⁹⁶Zr in the d5/2–s1/2–d3/2–g7/2 shell model with pairing and quadrupole forces, spin 0

⁹⁶Zr is modelled as six neutrons outside an inert ⁹⁰Zr core, in the finite basis of the orbits 1d5/2, 2s1/2, 1d3/2 and 0g7/2 at ε = 0, 1.2, 2 and 2.2 MeV. They interact only through pairing of time-reversed states, with G = 0.15 MeV (so that a J = 0 pair in one orbit gains (j + ½)G), and the force −0.02 MeV·(r₁r₂/b²)² P₂(cos θ₁₂) between distinct nucleons, for oscillator orbitals of length b. Bound E, the lowest of the 137 levels with spin I = 0.

Bounds are rounded outwards (lower ones down, upper ones up). Gaps come from the printed numbers, and each set of other percentages is rounded to sum to 100%, counting any unlisted rest.

Some diagonal elements of the interaction V, in MeV:
d5/2–d5/2, J = 0, 2, 4: −0.59, −0.01, 0.07
d5/2–s1/2, J = 2, 3: −0.02, 0.11
d5/2–d3/2, J = 1…4: −0.09, −0.01, 0.10, −0.02
s1/2–s1/2, J = 0: −0.15
s1/2–d3/2, J = 1, 2: 0.11, 0.02
d3/2–d3/2, J = 0, 2: −0.42, 0.07
Between J = 0 pairs in d5/2, s1/2, d3/2, g7/2, V ≈ [−0.59, −0.45, −0.41, −0.53; −0.45, −0.15, −0.37, −0.30; −0.41, −0.37, −0.42, −0.56; −0.53, −0.30, −0.56, −0.74].

Average over all determinants of (d5/2)⁶. Pair counts times means of the unrounded V are 15·(−0.00234) for d5/2–d5/2. With Σε = 0, this centroid, taken without regard to spin, is −0.04.

H is the sum over 15 pairs of V + (ε₁ + ε₂)/5, whose lowest eigenvalues are at least −1.380 (J = 0), −0.082 (J = 2), 0.048 (J = 4) and 0.173 (J = 2). So E ≥ 15·(−1.380) ≥ −20.70. By Yang's bound one pair state holds at most 6·16/(2·20) = 12/5 pairs, so filling the multiplets gives E ≥ (12/5)·(−1.380) + 12·(−0.082) + (3/5)·0.048 ≥ −4.27.

Minimizing ⟨H⟩ over two-body density matrices that obey necessary conditions gives a lower bound. Coupled to good angular momentum, the matrix has 94 entries, with ⟨I²⟩ = 0. D, Q and G require ⟨O†O⟩ ≥ 0 for O = aa, a†a† and a†a, and T1 and T2 require ⟨O†O + OO†⟩ ≥ 0 for a†a†a† and a†a†a, in blocks labelled by the rank of O. Where a row's optimum clearly violates a block not yet imposed, one is named.
conditions | blocks, largest size | E ≥ | gap | violated eigenvalue | time
D | 7, 8 | −11.3987 | 596% | G(1): −2.0 | 20 ms
DQ | 14, 8 | −11.3987 | 596% | G(1): −2.0 | 40 ms
DG | 15, 13 | −0.4225 | 2.2% | T2(1/2): −0.010 | 0.2 s
DQG | 22, 13 | −0.4225 | 2.2% | T2(1/2): −0.010 | 0.1 s
+T1 | 31, 28 | −0.4218 | 2.2% | T2(1/2): −0.0074 | 0.3 s
+T2 | 41, 89 | −0.3870 | 0.28% | – | 5 s
From above, seniority 0 (15 states, 9 ms) gives −0.3640 and diagonalization (3,952 states, 90 ms) gives −0.3819. So −0.3870 ≤ E ≤ −0.3819 MeV, with the lower bound from the +T2 row, whose own certificate isn't printed. Gaps to that upper bound are shares of 1.85 MeV, the depth of V's lowest eigenvalue.

In the trial state, the DQG certificate's squares make up its gap of 0.0406 MeV (G 65%, D 35%). Of its 8 G blocks, these matter most. Listed, from unrounded values, are the lowest eigenvalue at the DQ optimum, the MeV lost if the block is dropped, its squares' value in the trial state, and the main transitions in its leading square (where that is well determined).
block | eigenvalue | loss | value | transitions
(1) | −1.99 | 0.099 | 0.004 | –
(3) | −1.45 | 0.057 | 0.004 | 29% g7/2→g7/2, 22% d3/2→d3/2, 9% s1/2→d5/2
(2) | −1.45 | 0.051 | 0.01 | 44% d3/2→d5/2, 33% g7/2→d5/2, 13% s1/2→d5/2
(4) | −0.91 | 0.0062 | 0.003 | 42% g7/2→s1/2, 25% d3/2→d5/2, 23% g7/2→d5/2

The orbits' occupations (uncertified), and the number of pairs in the fullest J = 0 state:
optimum | d5/2 | s1/2 | d3/2 | g7/2 | pairs
DQ | 2.75 | 0.99 | 0.81 | 1.44 | 10.18
DQG | 5.59 | 0.15 | 0.11 | 0.14 | 1.23
+T1 | 5.59 | 0.15 | 0.11 | 0.14 | 1.24
+T2 | 5.66 | 0.14 | 0.09 | 0.12 | 1.21
seniority 0 | 5.68 | 0.13 | 0.08 | 0.10 | 1.20
diagonalization | 5.67 | 0.14 | 0.08 | 0.11 | 1.20

The lowest level of each of these spins, with the same H, has these two lower bounds and upper bound:
I | DQG | +T2 | E ≤
0 | −0.43 | −0.39 | −0.38
2 | −0.27 | −0.15 | 1.23
4 | 0.18 | 0.45 | 1.80
6 | 0.91 | 1.40 | 2.05
8 | 1.96 | 2.70 | 3.77
10 | 3.36 | 4.37 | 4.50
Above the I = 0 level, I = 2 lies at 0.23 to 1.62, I = 4 lies at 0.83 to 2.19 and I = 6 lies at 1.78 to 2.44 MeV, and I = 8 and 10 lie above it too.